# Anderson's bound from overlapping clusters, with boundary terms: one C–C σ bond and one C–H σ bond of bicyclo[1.1.1]pentane with its C5–H13 bond stretched to 1.50 Å

Bicyclo[1.1.1]pentane (C₅H₈, SMILES C1C2CC1C2, with its heavy atoms numbered from the left), with its C5–H13 bond stretched from 1.09 to 1.50 Å. Bond lengths in Å: C4–C5 1.54. We keep 4 electrons in 4 atom-centred combinations of RHF/6-31G orbitals, and freeze the other 34. They are 1 = sp(C4→C5), 2 = sp(C5→C4), 3 = sp(C5→H13), 4 = s(H13). Only the Coulomb integrals (pp|qq) and the larger exchange integrals (pq|pq) are kept, and the mean field of the others is included in h. Off-diagonal elements of h that are smaller than 40 millihartree are dropped.

H = Σ h_pq E_pq + ½ Σ (pq|rs) (E_pq E_rs − δ_qr E_ps), where E_pq = a†_p↑ a_q↑ + a†_p↓ a_q↓. It is defined by these rounded integrals, in units of 10 millihartree, with h_pq = h_qp and (pq|rs) = (qp|rs) = (rs|pq). Any others are zero.
h11 = −148, h22 = −182, h33 = −176, h44 = −136, h12 = −39, h23 = −6, h34 = −23
(11|11) = 78, (11|22) = 47, (11|33) = 35, (11|44) = 22, (22|22) = 77, (22|33) = 61, (22|44) = 31, (33|33) = 72, (33|44) = 40, (44|44) = 71
(23|23) = 6

Proved bounds are rounded outwards, and the gaps between them come from the printed numbers. Means, estimates and other approximate numbers below are rounded one at a time, so a list of them can miss its exact total in the last digit, and one that shows as zero may just be small. The bounds and gains that are used to compare choices come from unrounded coefficients, so a proof with rounded ones can differ from them. Choices that are combined are tuned again together, so their gains do not simply add.

The aim is to bound the lowest energy E of 4 electrons from below. If H is a sum of terms H_c on small clusters, and each has the lowest level e_c, then every H_c − e_c is a sum of squares, and E ≥ Σ e_c. Let z1 = E_11 − 1 be the excess of electrons in orbital 1, S1 its spin, T12 = E_12 + E_21 a hop and P12 = (E_12² + E_21²)/2 a pair hop, and so on.

## A trial state

For an upper bound use a Gutzwiller state ψ. Start from the determinant with these molecular orbitals, given as unnormalized combinations of orbitals 1 to 4:
two electrons in each of (20, 17, 1, −1) and (0, 1, 14, 20)
Expand it in occupations of the original orbitals, and multiply each term by g_p for every doubly occupied p, with g = (0.7, 1, 1, 0.5).
Summing exactly over its determinants gives ⟨z⟩ ≈ (−0.01, 0.01, −0.01, 0.01) and E ≤ −506.56.

## Making H short-ranged

Choose a few clusters so that every hop and exchange integral lies in one, preferring those whose couplings are strong and share an orbital: A = {1, 2, 3} and B = {2, 3, 4}. We allow at most four clusters of three orbitals, and stop sooner if an extra one would add little in that respect.
In terms of the z, H has the constant −409, the linear terms −5 z1 − 7.5 z2 − 7 z3 − 7.5 z4, and the repulsion ½ Σ J_pq z_p z_q, with J_pq = (pp|qq) − ½ (pq|pq) for p ≠ q and J_pp = (pp|pp). An exchange integral also contributes (pq|pq)(P_pq − 2 S_p·S_q). The repulsion reaches beyond the clusters, so split it into a part that fits inside them and a long-ranged part W(z) that is a sum of squares when the charges add up to zero. The more is kept inside, the less is lost with W. Tuned numerically for clusters that share each term equally, and rounded, the part inside is
23.4 z1² + 0.5 z2² + 1.5 z3² + 29 z4² − 6.5 z1 z2 − 15 z1 z3 − 14.4 z2 z3 − 13.4 z2 z4 − 0.9 z3 z4
Exact elimination shows that the rest, W, is nonnegative for charges that add up to zero. So W(z − m) ≥ 0 for m = (0, 0, 0, 0), which is near ⟨z⟩ and has the same sum as z. Dropping that square leaves W(z) − W(z − m), which has at most a constant and terms that are linear in z. Since Σ z = 0, we can also take a tuned chemical potential μ = −7.5 from every linear term and put it in the constant, which matters because the number of electrons in a cluster is not fixed. Then
H ≥ −409 + 2.5 z1 + 0.5 z3 + 23.4 z1² + 0.5 z2² + 1.5 z3² + 29 z4² − 6.5 z1 z2 − 15 z1 z3 − 14.4 z2 z3 − 13.4 z2 z4 − 0.9 z3 z4 − 39 T12 − 6 T23 − 12 S2·S3 + 6 P23 − 23 T34

## Equal shares

Divide each term about equally among the clusters that contain it:
HA = 2.5 z1 + 0.3 z3 + 23.4 z1² + 0.3 z2² + 0.8 z3² − 6.5 z1 z2 − 39 T12 − 15 z1 z3 − 7.2 z2 z3 − 3 T23 − 6 S2·S3 + 3 P23
HB = 0.2 z3 + 0.2 z2² + 0.7 z3² + 29 z4² − 7.2 z2 z3 − 3 T23 − 6 S2·S3 + 3 P23 − 13.4 z2 z4 − 0.9 z3 z4 − 23 T34

| cluster | lowest level, rounded down, with its three best numbers of electrons |
| --- | --- |
| A | −64.59 with 2 (singlet); −64.61 with 3 (doublet); −63.64 with 4 (singlet) |
| B | −33.61 with 2 (singlet); −33.54 with 3 (doublet); −33.63 with 4 (singlet) |

So E ≥ −409 − 64.61 − 33.63 = −507.24.

## Where the clusters disagree

The bound can be low because we dropped a square, or because the separate ground states of the clusters fail to fit together into one state of all the electrons. To fit, they must at least agree about the orbitals that they share. We compare seven types of operator on those orbitals: charges, squared charges, products of charges, hops, spin couplings, pair hops and hops times charges, by which we mean (z_p + z_q) T_pq. Here are the means in those ground states, for up to three operators of each type, on which they differ most.

| operator | in each cluster | in ψ |
| --- | --- | --- |
| z2 | 0.02 in A, 0.98 in B | 0.01 |
| z3 | 0.00 in A, −0.06 in B | −0.01 |
| z2² | 0.41 in A, 0.98 in B | 0.41 |
| z3² | 0.00 in A, 0.35 in B | 0.34 |
| z2 z3 | 0.00 in A, −0.07 in B | 0.00 |
| T23 | 0.11 in A, 0.27 in B | 0.17 |
| (z2 + z3) T23 | 0.00 in A, 0.18 in B | 0.00 |

Adding x times an operator to one cluster and taking it from another leaves the sum unchanged. To first order it raises the bound by x times the difference of the means, so it should be added where its mean is larger. But that holds only until another level of a cluster becomes its lowest, which can be almost at once, as tuning μ tends to leave two levels nearly tied. So the means are only a guide. Even operators that aren't in H can be moved.

Here is the bound when some types of operator may be moved in the best way, with μ and the split of the repulsion tuned again each time (computed, not proved). With exactly equal shares it is about −507.08, and all the types together would give about −506.88. To find which of them matter, add them one at a time, best first. Stop at four, or once all the rest would gain less than 1 millihartree or 8% of the remaining gap to the upper bound. Besides rounding, two things can make a proof fall short of these bounds: its tuning favours small coefficients, and leaves W a safety margin.

Alone: charges, −506.93; squared charges, −507.03; products of charges, −507.08; hops, −507.06; spin couplings, −507.07; pair hops, −507.08; hops times charges, −506.98. Take the charges.

## A second bound

Tuned again for that choice, and rounded, the part inside is
22.9 z1² + 0.4 z2² + 0.7 z3² + 29.6 z4² − 7.1 z1 z2 − 16.3 z1 z3 − 15.3 z2 z3 − 12.9 z2 z4 − 1.1 z3 z4
Exact elimination shows that the new W is also nonnegative for charges that add up to zero. With the same m, and μ = −7.1,
H ≥ −409 + 2.1 z1 − 0.4 z2 + 0.1 z3 − 0.4 z4 + 22.9 z1² + 0.4 z2² + 0.7 z3² + 29.6 z4² − 7.1 z1 z2 − 16.3 z1 z3 − 15.3 z2 z3 − 12.9 z2 z4 − 1.1 z3 z4 − 39 T12 − 6 T23 − 12 S2·S3 + 6 P23 − 23 T34

Letting the charges move, and rounding, gives
HA = 2.1 z1 − 0.4 z2 − 0.2 z3 + 22.9 z1² + 0.2 z2² + 0.3 z3² − 7.1 z1 z2 − 39 T12 − 16.3 z1 z3 − 7.7 z2 z3 − 3 T23 − 6 S2·S3 + 3 P23
HB = 0.3 z3 − 0.4 z4 + 0.2 z2² + 0.4 z3² + 29.6 z4² − 7.6 z2 z3 − 3 T23 − 6 S2·S3 + 3 P23 − 12.9 z2 z4 − 1.1 z3 z4 − 23 T34

| cluster | lowest level, rounded down, with its three best numbers of electrons |
| --- | --- |
| A | −64.66 with 2 (singlet); −64.61 with 3 (doublet); −64.68 with 4 (singlet) |
| B | −33.36 with 2 (singlet); −33.37 with 3 (doublet); −33.44 with 4 (singlet) |

So E ≥ −409 − 64.68 − 33.44 = −507.12.

The lower bound is at most 0.56 below the upper bound. Evaluating each nonnegative part in ψ shows where that slack lies.

| part | slack |
| --- | --- |
| the dropped square W(z − m) | 0.07 |
| cluster A, above its lowest level | 0.25 |
| cluster B, above its lowest level | 0.23 |
| rounding of the total and of the rows above | 0.01 |

## Result

So −507.12 ≤ E ≤ −506.56 is proved for this Hamiltonian. The window is 0.56 wide (about 5.6 millihartree). Diagonalizing in floating point gives E ≈ −506.88, which isn't part of the proof.

# The same method for 5 electrons in 5 orbitals of the radical cation of acrylonitrile with its H5–C1–C2–C3 dihedral at 110°

C₃H₃N⁺, the radical cation of acrylonitrile (SMILES C=CC#N, with its heavy atoms numbered from the left), turned about its C1–C2 bond so that the dihedral H5–C1–C2–C3 is 110° (from 161°). Bond lengths in Å: C1–C2 1.32; C3–N 1.14. We keep 5 electrons in 5 atom-centred combinations of ROHF/6-31G orbitals of the doublet, and freeze the other 22. They are 1 = sp(N), 2 = p(C3), 3 = p(N), 4 = p(C1), 5 = p(C2). Only the Coulomb integrals (pp|qq) and the larger exchange integrals (pq|pq) are kept, and the mean field of the others is included in h. Off-diagonal elements of h that are smaller than 40 millihartree are dropped.

H = Σ h_pq E_pq + ½ Σ (pq|rs) (E_pq E_rs − δ_qr E_ps), where E_pq = a†_p↑ a_q↑ + a†_p↓ a_q↓. It is defined by these rounded integrals, in units of 10 millihartree, with h_pq = h_qp and (pq|rs) = (qp|rs) = (rs|pq). Any others are zero.
h11 = −266, h22 = −193, h33 = −245, h44 = −131, h55 = −146, h23 = −20, h25 = −15, h45 = −8
(11|11) = 78, (11|22) = 32, (11|33) = 68, (11|44) = 14, (11|55) = 18, (22|22) = 65, (22|33) = 38, (22|44) = 22, (22|55) = 32, (33|33) = 76, (33|44) = 15, (33|55) = 20, (44|44) = 56, (44|55) = 34, (55|55) = 61
(13|13) = 10

The aim is to bound the lowest energy E of 5 electrons from below.

## A trial state

For an upper bound use a Gutzwiller state ψ. Start from the determinant with these molecular orbitals, given as unnormalized combinations of orbitals 1 to 5:
two electrons in each of (1, 0, 0, 0, 0) and (0, 18, 20, 2, 9)
one up electron in (0, −1, −5, 20, 9)
Expand it in occupations of the original orbitals, and multiply each term by g_p for every doubly occupied p, with g = (1, 1, 0.45, 0.55, 0.7).
Summing exactly over its determinants gives ⟨z⟩ ≈ (1.00, 0.03, −0.22, −0.18, −0.63) and E ≤ −769.25.

## Making H short-ranged

Choose a few clusters so that every hop and exchange integral lies in one, preferring those whose couplings are strong and share an orbital: A = {1, 2, 3, 5} and B = {2, 3, 4, 5}. We allow at most three clusters of four orbitals, and stop sooner if an extra one would add little in that respect.
In terms of the z, H has the constant −693, the linear terms −100 z1 − 36.5 z2 − 71 z3 − 18 z4 − 11.5 z5, and the repulsion ½ Σ J_pq z_p z_q, with J_pq = (pp|qq) − ½ (pq|pq) for p ≠ q and J_pp = (pp|pp). An exchange integral also contributes (pq|pq)(P_pq − 2 S_p·S_q). The repulsion reaches beyond the clusters, so split it into a part that fits inside them and a long-ranged part W(z) that is a sum of squares when the charges add up to zero. Tuned numerically for clusters that share each term equally, and rounded, the part inside is
10.9 z1² + 17.9 z2² + 2 z3² + 38.5 z4² + 22 z5² − 8.4 z1 z2 + 0.3 z1 z3 − 15.1 z1 z5 − 12.4 z2 z3 + 18.1 z2 z4 + 9.2 z2 z5 − 9.9 z3 z4 − 23.9 z3 z5 + 36.1 z4 z5
Exact elimination shows that the rest, W, is nonnegative for charges that add up to zero. So W(z − m) ≥ 0 for m = (1, 0, −0.2, −0.2, −0.6), which is near ⟨z⟩ and has the same sum as z. Dropping that square leaves W(z) − W(z − m), which has at most a constant and terms that are linear in z. Since Σ z = 0, we can also take a tuned chemical potential μ = −43.2 from every linear term and put it in the constant, which matters because the number of electrons in a cluster is not fixed. Then
H ≥ −695.992 − 35.8 z1 + 22.56 z2 − 10.82 z3 + 39.68 z4 + 46.24 z5 + 10.9 z1² + 17.9 z2² + 2 z3² + 38.5 z4² + 22 z5² − 8.4 z1 z2 + 0.3 z1 z3 − 15.1 z1 z5 − 12.4 z2 z3 + 18.1 z2 z4 + 9.2 z2 z5 − 9.9 z3 z4 − 23.9 z3 z5 + 36.1 z4 z5 − 20 S1·S3 + 10 P13 − 20 T23 − 15 T25 − 8 T45

## Equal shares

Divide each term about equally among the clusters that contain it:
HA = −35.8 z1 + 11.3 z2 − 5.4 z3 + 23.1 z5 + 10.9 z1² + 8.9 z2² + z3² + 11 z5² − 8.4 z1 z2 + 0.3 z1 z3 − 20 S1·S3 + 10 P13 − 15.1 z1 z5 − 6.2 z2 z3 − 10 T23 + 4.6 z2 z5 − 7.5 T25 − 11.9 z3 z5
HB = 11.26 z2 − 5.42 z3 + 39.68 z4 + 23.14 z5 + 9 z2² + z3² + 38.5 z4² + 11 z5² − 6.2 z2 z3 − 10 T23 + 18.1 z2 z4 + 4.6 z2 z5 − 7.5 T25 − 9.9 z3 z4 − 12 z3 z5 + 36.1 z4 z5 − 8 T45

| cluster | lowest level, rounded down, with its three best numbers of electrons |
| --- | --- |
| A | −42.61 with 4 (singlet); −42.61 with 5 (doublet); −42.62 with 6 (singlet) |
| B | −30.91 with 2 (singlet); −33.19 with 3 (doublet); −33.15 with 4 (singlet) |

So E ≥ −695.992 − 42.62 − 33.19 = −771.802.

## Where the clusters disagree

The bound can be low because we dropped a square, or because the separate ground states of the clusters fail to fit together into one state of all the electrons. Here are the means in those ground states, for up to three operators of each type, on which they differ most.

| operator | in each cluster | in ψ |
| --- | --- | --- |
| z2 | 0.02 in A, −0.01 in B | 0.03 |
| z3 | 0.83 in A, −0.15 in B | −0.22 |
| z5 | 0.15 in A, −0.59 in B | −0.63 |
| z2² | 0.35 in A, 0.38 in B | 0.39 |
| z3² | 0.84 in A, 0.33 in B | 0.36 |
| z5² | 0.30 in A, 0.67 in B | 0.66 |
| z2 z3 | −0.09 in A, −0.27 in B | −0.27 |
| T23 | 0.80 in A, 1.68 in B | 1.66 |
| S2·S3 | −0.04 in A, −0.41 in B | −0.40 |
| P23 | 0.04 in A, 0.25 in B | 0.24 |
| (z2 + z3) T23 | 0.50 in A, −0.16 in B | −0.18 |
| z2 z5 | −0.24 in A, −0.07 in B | −0.13 |
| T25 | 1.65 in A, 0.77 in B | 0.90 |
| S2·S5 | −0.44 in A, −0.05 in B | −0.07 |
| P25 | 0.23 in A, 0.04 in B | 0.07 |
| (z2 + z5) T25 | 0.15 in A, −0.29 in B | −0.38 |
| z3 z5 | 0.09 in A, 0.03 in B | 0.10 |
| T35 | −0.66 in A, 0.51 in B | 0.61 |
| S3·S5 | −0.08 in A, −0.03 in B | −0.06 |
| (z3 + z5) T35 | −0.37 in A, −0.18 in B | −0.30 |

Here is the bound when some types of operator may be moved in the best way, with μ and the split of the repulsion tuned again each time (computed, not proved). With exactly equal shares it is about −771.71, and all the types together would give about −769.70.

Alone: charges, −770.15; squared charges, −771.02; products of charges, −771.15; hops, −770.94; spin couplings, −770.76; pair hops, −771.46; hops times charges, −771.05. Take the charges.

Adding next: squared charges, −770.13; products of charges, −770.13; hops, −769.97; spin couplings, −769.86; pair hops, −770.13; hops times charges, −769.99. Take the spin couplings.

Adding next: squared charges, −769.83; products of charges, −769.83; hops, −769.79; pair hops, −769.81; hops times charges, −769.83. Take the hops.

## A second bound

Tuned again for that choice, and rounded, the part inside is
31.1 z1² + 12.9 z2² + 26.6 z3² + 21.8 z4² + 10.9 z5² + 4.6 z1 z2 + 43.8 z1 z3 − 9.4 z1 z5 + 7.1 z2 z3 − 3.6 z2 z4 − 7 z2 z5 − 2.5 z3 z4 − 10.8 z3 z5 + 8.4 z4 z5
Exact elimination shows that the new W is also nonnegative for charges that add up to zero. With the same m, and μ = −43.6,
H ≥ −693.048 − 63.68 z1 − 0.2 z2 − 34.74 z3 + 18.26 z4 + 24.7 z5 + 31.1 z1² + 12.9 z2² + 26.6 z3² + 21.8 z4² + 10.9 z5² + 4.6 z1 z2 + 43.8 z1 z3 − 9.4 z1 z5 + 7.1 z2 z3 − 3.6 z2 z4 − 7 z2 z5 − 2.5 z3 z4 − 10.8 z3 z5 + 8.4 z4 z5 − 20 S1·S3 + 10 P13 − 20 T23 − 15 T25 − 8 T45

Letting the charges, spin couplings and hops move, and rounding, gives
HA = −63.68 z1 + 7.5 z2 − 30.5 z3 + 14.5 z5 + 31.1 z1² + 6.5 z2² + 13.3 z3² + 5.5 z5² + 4.6 z1 z2 + 43.8 z1 z3 − 20 S1·S3 + 10 P13 − 9.4 z1 z5 + 3.5 z2 z3 − 11.3 T23 + 2 S2·S3 − 3.5 z2 z5 − 7.1 T25 − 7.3 S2·S5 − 5.4 z3 z5 + 2.1 T35 − 11.1 S3·S5
HB = −7.7 z2 − 4.24 z3 + 18.26 z4 + 10.2 z5 + 6.4 z2² + 13.3 z3² + 21.8 z4² + 5.4 z5² + 3.6 z2 z3 − 8.7 T23 − 2 S2·S3 − 3.6 z2 z4 − 3.5 z2 z5 − 7.9 T25 + 7.3 S2·S5 − 2.5 z3 z4 − 5.4 z3 z5 − 2.1 T35 + 11.1 S3·S5 + 8.4 z4 z5 − 8 T45

| cluster | lowest level, rounded down, with its three best numbers of electrons |
| --- | --- |
| A | −52.24 with 3 (doublet); −52.26 with 4 (singlet); −52.25 with 5 (doublet) |
| B | −24.59 with 3 (doublet); −24.63 with 4 (singlet); −20.3 with 5 (doublet) |

So E ≥ −693.048 − 52.26 − 24.63 = −769.938.

The lower bound is at most 0.69 below the upper bound.

| part | slack |
| --- | --- |
| the dropped square W(z − m) | 0.08 |
| cluster A, above its lowest level | 0.42 |
| cluster B, above its lowest level | 0.18 |
| rounding of the total and of the rows above | 0.01 |

## Result

So, rounding outwards, −769.94 ≤ E ≤ −769.25 is proved for this Hamiltonian. The window is 0.69 wide (about 6.9 millihartree). Diagonalizing in floating point gives E ≈ −769.70, which isn't part of the proof.